11 + 4 + 2 unequal charges on the sphere S² with the long-range repulsion −r

17 classical particles lie on the unit sphere in ℝ³: 11 of kind A with charge q = 1, 4 of kind B with charge q = 2 and 2 of kind C with charge q = 4. A pair at chord distance r has the energy qq′ times −r. Enclose the lowest total energy E₀.

Bounds are rounded outwards (lower ones down, upper ones up). Unless stated otherwise, gaps come from the printed bounds.

With t = x·y = 1 − r²/2, two unit charges have f(t) = −(2 − 2t)^(1/2). The zonal polynomials of S² are P₁ = t, P₂ = (3t² − 1)/2, P₃ = (5t³ − 3t)/2, P₄ = (35t⁴ − 30t² + 3)/8, … By the addition theorem, Σ_ij z_i z_j P_k(t_ij) ≥ 0 for any weights z.

First take z = q. Then any h = Σ c_k P_k ≤ f with c₁, c₂, … ≥ 0 gives E₀ ≥ [729c₀ − 59h(1)]/2, as Σq = 27 and Σq² = 59. That is the Delsarte–Yudin problem for M = 729/59 ≈ 12.356 equal particles. If their low multipoles vanished, a particle's partners would have Σ t^j = M⟨t^j⟩ − 1, with the uniform average ⟨t^j⟩, that is −1, 3.1186, −1, 1.4712, −1, 0.7651, … The best h of degree m touches f at the nodes t of their Gauss or Radau rule, with weights w, and proves 29.5 Σ w f. The table uses the unrounded t and w.
m | t (w) | f(t) | lower bound
1 | −0.088 (11.36) | −1.475 | −494.2
2 | −1 (2.76), 0.205 (8.6) | −2.000, −1.261 | −482.66
3 | −0.637 (5.33), 0.398 (6.02) | −1.810, −1.097 | −479.63
4 | −1 (1.06), −0.436 (5.21), 0.459 (5.08) | −2.000, −1.695, −1.041 | −479.16
5 | −0.951 (1.35), −0.406 (5.01), 0.463 (5) | −1.975, −1.677, −1.036 | −479.14

A single h touches f at the same t for all pairs, whatever their charges. Instead give pairs of the kinds a and b their own h_ab = c_ab + Σ G_k[a, b] P_k ≤ f. If the matrices G_k are positive semidefinite, each multipole term T_k = ½ Σ_ij q_i q_j G_k[a_i, a_j] P_k(t_ij) is nonnegative, and E is a constant plus Σ_pairs qq′(f − h_ab) + Σ T_k. A certificate of degree 3, checked in interval arithmetic, is
h_AA = −1.34784 + 0.7758 P₁ + 0.1518 P₂ + 0.0506 P₃
h_AB = −1.34827 + 0.7687 P₁ + 0.1448 P₂ + 0.0412 P₃
h_AC = −1.35281 + 0.751 P₁ + 0.1252 P₂ + 0.0263 P₃
h_BB = −1.34954 + 0.762 P₁ + 0.1382 P₂ + 0.0338 P₃
h_BC = −1.3552 + 0.7443 P₁ + 0.1195 P₂ + 0.0215 P₃
h_CC = −1.36261 + 0.7271 P₁ + 0.1034 P₂ + 0.0137 P₃
The G_k pass an exact positivity test, with determinants 4.6×10⁻⁹, 8.1×10⁻¹⁰, 1.6×10⁻¹¹. The constant is qq′c_ab for each pair, less ½q² Σ_k G_k[a, a] for each particle:
E₀ ≥ 55 × (−1.34784) + 88 × (−1.34827) + 88 × (−1.35281) + 24 × (−1.34954) + 64 × (−1.3552) + 16 × (−1.36261) − 5.5 × 0.9782 − 8 × 0.934 − 16 × 0.8442 = −479.10906.

Semidefinite programs give the best certificates. The middle columns are the dual optimum's nearest shell with at least 0.05 partners, as t (partners), and are uncertified.
degree | A around A | A around B | A around C | B around B | B around C | C around C | lower bound | seconds
1 | 0.014 (10) | −0.026 (11) | −0.124 (11) | −0.068 (3) | −0.17 (4) | −0.281 (1) | −493.9 | 0.06
2 | 0.346 (8.15) | 0.289 (8.77) | 0.14 (6.92) | 0.232 (1.64) | 0.074 (3.56) | −0.1 (1) | −482.27 | 0.09
3 | 0.581 (6.29) | 0.505 (4.62) | 0.267 (5.62) | 0.428 (2.02) | 0.195 (2.75) | −0.014 (0.74) | −479.096 | 0.1
5 | 0.725 (4.1) | 0.602 (3.99) | 0.352 (2.94) | 0.491 (0.78) | 0.251 (3.06) | 0.011 (1) | −478.243 | 0.2
7 | 0.755 (3.87) | 0.628 (2.99) | 0.371 (1.57) | 0.508 (0.83) | 0.264 (3.49) | 0.062 (1) | −478.1516 | 0.4
12 | 0.753 (3.96) | 0.637 (2.68) | 0.377 (1.52) | 0.522 (0.9) | 0.266 (3.48) | 0.06 (1) | −478.1455 | 0.7
20 | 0.753 (3.95) | 0.637 (2.7) | 0.378 (1.5) | 0.522 (0.88) | 0.266 (3.48) | 0.06 (1) | −478.1454 | 1.2

The best of 800 numerical descents (point group C1) has its nearest pairs in these ranges (up to four in a row).
pairs | t (partners) | energy of all such pairs
A around A | 0.82 to 0.68 (3.27), 0.61 to 0.59 (0.36), 0.49 to 0.15 (2.91), −0.01 to −0.17 (1.09) | −64.7725
A around B | 0.67 to 0.56 (3), 0.21 to −0.07 (3.5), −0.14 to −0.16 (0.5), −0.24 to −0.28 (1) | −121.7728
A around C | 0.42 to 0.38 (2), −0.14 to −0.34 (3), −0.46 to −0.57 (2), −0.64 to −0.65 (1) | −144.2438
B around B | 0.53 to 0.47 (1), −0.69 to −0.7 (1), −0.77 to −0.82 (1) | −37.8846
B around C | 0.3 to 0.25 (3), −0.66 (0.5), −0.72 (0.5) | −87.3108
C around C | 0.04 (1) | −22.1320
So −478.1454 ≤ E₀ ≤ −478.1165. Relative to the correlation energy (the 31.45 saved over random positions), the gap is 3.3% with a single h of degree 5, and with matrices 50% at degree 1, 13% at 2, 3.1% at 3, 0.40% at 5, 0.11% at 7, 0.092% at 12 and 0.092% at 20.

From unrounded values, the last gap comes from f − h on AA pairs (21%), T₇ (17%), T₃ (10%), f − h on AB pairs (8%) and other terms, each no larger (44% in all). In the degree-20 certificate, the top eigenvectors of G₁, G₂, …, times the charges, weight a C 3.84, 3.05, 1.72, 0.2 times as much as an A, against the charge ratio 4.